Deep tunnelling of CD₃ in iodoethane

The CD₃ group of iodoethane (SMILES CCI) turns about its C–C bond. In cm⁻¹, on 2π-periodic functions,

H = −3.15 d²/dφ² + V, V = 1318(1 − cos 3φ)/2 + 5(1 − cos 6φ)/2.

V was fitted to MP2/def2-TZVPP energies along a relaxed scan, and F = 3.15 comes from the reduced moment of inertia; the rounded numbers define H.

The ground state, of energy E₀, has period 2π/3. The lowest level whose state gains a phase exp(2πi/3) over that angle lies higher by δ. Bound δ without subtracting two energies. All claims are about this model, not about experiment.

Bounds on E₀, δ and the integrals M and R are rounded outwards (lower ones down, upper ones up), but the tabulated q± and ψ± to the nearest. Ratios, percentages and bounds on δ come from the printed numbers.

Put θ = 3φ, let ψ be the ground state, and write M = ∫ψ² dθ and R = ∫ψ⁻² dθ over one period. Write the other state as fψ, with f(θ + 2π) = exp(2πi/3)f(θ). Then δ = min 28.35∫ψ²|f′|²/∫ψ²|f|². Over any period f changes by √3|f|, so by Cauchy–Schwarz 3|f|² ≤ R∫ψ²|f′|², and δ ≥ 85.05/(MR). Since 4·5 < 1318, V rises all the way from θ = 0 to π, and ψ falls. Now try f = 1 + (exp(2πi/3) − 1)t, with t(θ) = R⁻¹∫₀^θ ψ⁻². It has |f|² = 1 − 3t(1 − t), and ψ²t ≤ θ/R up to π, so ∫ψ²|f|² ≥ M − 3π²/R and δ ≤ 85.05/(MR − 3π²).

A rough E₀ is enough. With c = cos θ, exp(3.3c) has local energy 355.2685 − 565.445c + 303.7315c² ≥ 92.1, which is Barta's lower bound. The state cos^12(θ/2) has ⟨c⟩ = 12/13 and energy 28.35·12²/92 + 1318/26 + 5·25/(13·14) ≈ 44.37 + 50.69 + 0.69. So 92.1 ≤ E₀ ≤ 95.8.

Start at the barrier top with ψ = 1, ψ′ = 0, and follow ψ″ = qψ, q = (V − E₀)/28.35, into the well. By Sturm's comparison a larger q makes ψ larger. On 4 steps of 45°, use q₊ = (max V − 92.1)/28.35 or q₋ = (min V − 95.8)/28.35, with values of ψ± at each step's end:

θ | V | q₋ | q₊ | ψ₋ | ψ₊
180° to 135° | 1318.0 to 1127.5 | 36.39 | 43.24 | 57.1 | 87.5
135° to 90° | 1127.5 to 664.0 | 20.04 | 36.52 | 2260 | 10500
90° to 45° | 664.0 to 195.5 | 3.517 | 20.17 | 16300 | 420000
45° to 0° | 195.5 to 0.0 | −3.379 | 3.648 | held | 3090000

The first entries are cosh(6.032π/4) and cosh(6.576π/4). ψ₋ is held constant from the step on which it would turn down, since the true ψ keeps rising. Integrating exactly, M ≤ 2∫ψ₊² ≤ 4.41×10¹² and R ≤ 2∫ψ₋⁻² ≤ 0.332, which already proves δ ≥ 5.80×10⁻¹¹ cm⁻¹. The table refines the steps, and its starred rows use 95.497 ≤ E₀ ≤ 95.5, from 13 plane waves and a Schur complement.

steps | M | R | δ | upper/lower | time
4 | [5.41×10⁸, 4.41×10¹²] | [0.304, 0.332] | [5.80×10⁻¹¹, 5.18×10⁻⁷] | 8900 | 1 ms
20 | [3.58×10¹⁰, 2.25×10¹¹] | [0.3043, 0.3061] | [1.23×10⁻⁹, 7.81×10⁻⁹] | 6.3 | 2 ms
100 | [7.32×10¹⁰, 1.14×10¹¹] | [0.30452, 0.30520] | [2.44×10⁻⁹, 3.82×10⁻⁹] | 1.57 | 7 ms
500 | [8.42×10¹⁰, 9.88×10¹⁰] | [0.30459, 0.30510] | [2.82×10⁻⁹, 3.32×10⁻⁹] | 1.18 | 40 ms
2500 | [8.66×10¹⁰, 9.61×10¹⁰] | [0.30461, 0.30509] | [2.90×10⁻⁹, 3.23×10⁻⁹] | 1.11 | 200 ms
2500* | [8.72×10¹⁰, 8.85×10¹⁰] | [0.3050360, 0.3050443] | [3.150×10⁻⁹, 3.198×10⁻⁹] | 1.015 | 200 ms
20000* | [8.778×10¹⁰, 8.795×10¹⁰] | [0.3050394, 0.3050409] | [3.1701×10⁻⁹, 3.1764×10⁻⁹] | 1.0020 | 1.4 s

At 2500 steps the rough E₀ accounts for 86% of ln(upper/lower). In the end E₀ is known to 0.003 cm⁻¹ and δ to 6.3×10⁻¹², or 0.20% of itself; subtraction would need both levels to 14 digits (uncertified, it gives 3.1734×10⁻⁹). Half a tunnelling period of the CD₃ group in iodoethane is about 0.0053 s. Mathieu's deep-well formula 170.1·√(2/π)·s^(3/4)·exp(−4√s), with s = 1318/28.35 ≈ 46.4903 and the term 5(1 − cos 6φ)/2 ignored, gives 3.45×10⁻⁹, or 1.09 times the lower bound.

Gaps and ratios use the printed bounds unless stated. Intermediate decimals and uncertified values are each rounded from full precision. The final bounds are the row with 20000 steps, and the worked staircase is the first row.